Two electrons in an elliptic quantum dot

Two electrons in a trap with frequencies 1 and 2 have the relative Hamiltonian H = p² + ¼[x² + 4y²] + λ/r on ℝ², in oscillator units, with λ = 9. E₁ ≤ E₂ ≤ … are its triplet levels that are even in x and odd in y.

Bounds, including ρ, are rounded outwards (lower ones down, upper ones up). Gaps come from the printed numbers.

At λ = 0, the levels (i + ½) + 2(j + ½), with i even and j odd, begin with 3.5 at (0, 1), 5.5 at (2, 1), 7.5 at (0, 3), 7.5 at (4, 1), 9.5 at (2, 3), 9.5 at (6, 1) and 11.5 at (0, 5). The tangent 9/r ≥ 13.5/2.65 − 4.5r²/2.65³ takes 0.96724 off each squared trap frequency, leaving modes 0.1810 and 1.7415. So E₁ ≥ 7.797 from 5.0943 + 0.5 × 0.1810 + 1.5 × 1.7415 and E₂ ≥ 8.159 from 5.0943 + 2.5 × 0.1810 + 1.5 × 1.7415.

Trial functions are rᵏ sin lθ exp(−0.35r²), with θ the angle from the x axis and |l| ≤ k ≤ D. H sends rᵏ to (l² − k²)rᵏ⁻² + λrᵏ⁻¹ + (1.4k + 1.4)rᵏ + (0.51 − 0.75 cos²θ)rᵏ⁺², and between l = 1, 3 and 5, cos²θ has diagonal 1/4, 1/2, 1/2 and couplings 1/4 and 1/4.

Levels rise with λ, and if Eₙ₊₁ ≥ ρ, a state with mean η < ρ and variance σ² proves Eₙ ≥ η − σ²/(ρ − η). So start from E₇ ≥ 11.5, and raise λ while the Ritz value of E₆ (D = 28) stays under that.
λ | Ritz values just below η | η − σ²/(ρ − η) | from here on
4.25 | 7.59, 9.18, 10.03, 10.97 | 11.40804 − (1.41×10⁻⁹)/(11.5 − 11.40804) | E₆ ≥ 11.408
5.25 | 6.86, 8.07, 9.57, 10.54 | 11.3025 − (2.0×10⁻⁹)/(11.408 − 11.3025) | E₅ ≥ 11.302
6.75 | 7.57, 8.77, 10.14 | 11.2357 − (1.7×10⁻¹⁰)/(11.302 − 11.2357) | E₄ ≥ 11.235

At λ = 9, take ρ = 11.235. On the lowest three Ritz vectors, each negative eigenvalue μ of H − ρ against (H − ρ)² gives one of Lehmann's lower bounds ρ + 1/μ, from E₃ down. E₁'s gap is relative to its Coulomb shift 5.03.
D | functions | E₃ | E₂ | E₁ | σ² for E₁ | gap | time
4 | 6 | [9.25, 12.57] | [7.58, 10.60] | ≤ 8.836 | 0.78 | – | 9 ms
6 | 12 | [9.69, 11.60] | [8.47, 10.03] | ≤ 8.590 | 0.30 | – | 10 ms
8 | 20 | [9.83, 11.19] | [8.52, 9.85] | [−5.40, 8.54] | 0.066 | 277% | 10 ms
12 | 42 | [10.71, 11.01] | [9.7889, 9.7986] | [8.52531, 8.52572] | 0.00098 | 0.0082% | 30 ms
16 | 72 | [10.9969, 11.0024] | [9.797569, 9.797649] | [8.5256426, 8.5256449] | 6.1×10⁻⁶ | 4.6×10⁻⁵% | 40 ms
24 | 156 | [11.00225838, 11.00225864] | [9.797641942, 9.797641945] | [8.525644576, 8.525644577] | 7.6×10⁻¹¹ | 2.0×10⁻⁸% | 0.11 s
Neither 5.5 nor 8.159 could have served as Temple's ρ for E₁. E₁'s trial state has weights 0.4176, 0.4655, 0.1031, 0.0126, 0.0011 in l = 1, 3, 5, 7, 9, and under 0.0001 in each other l.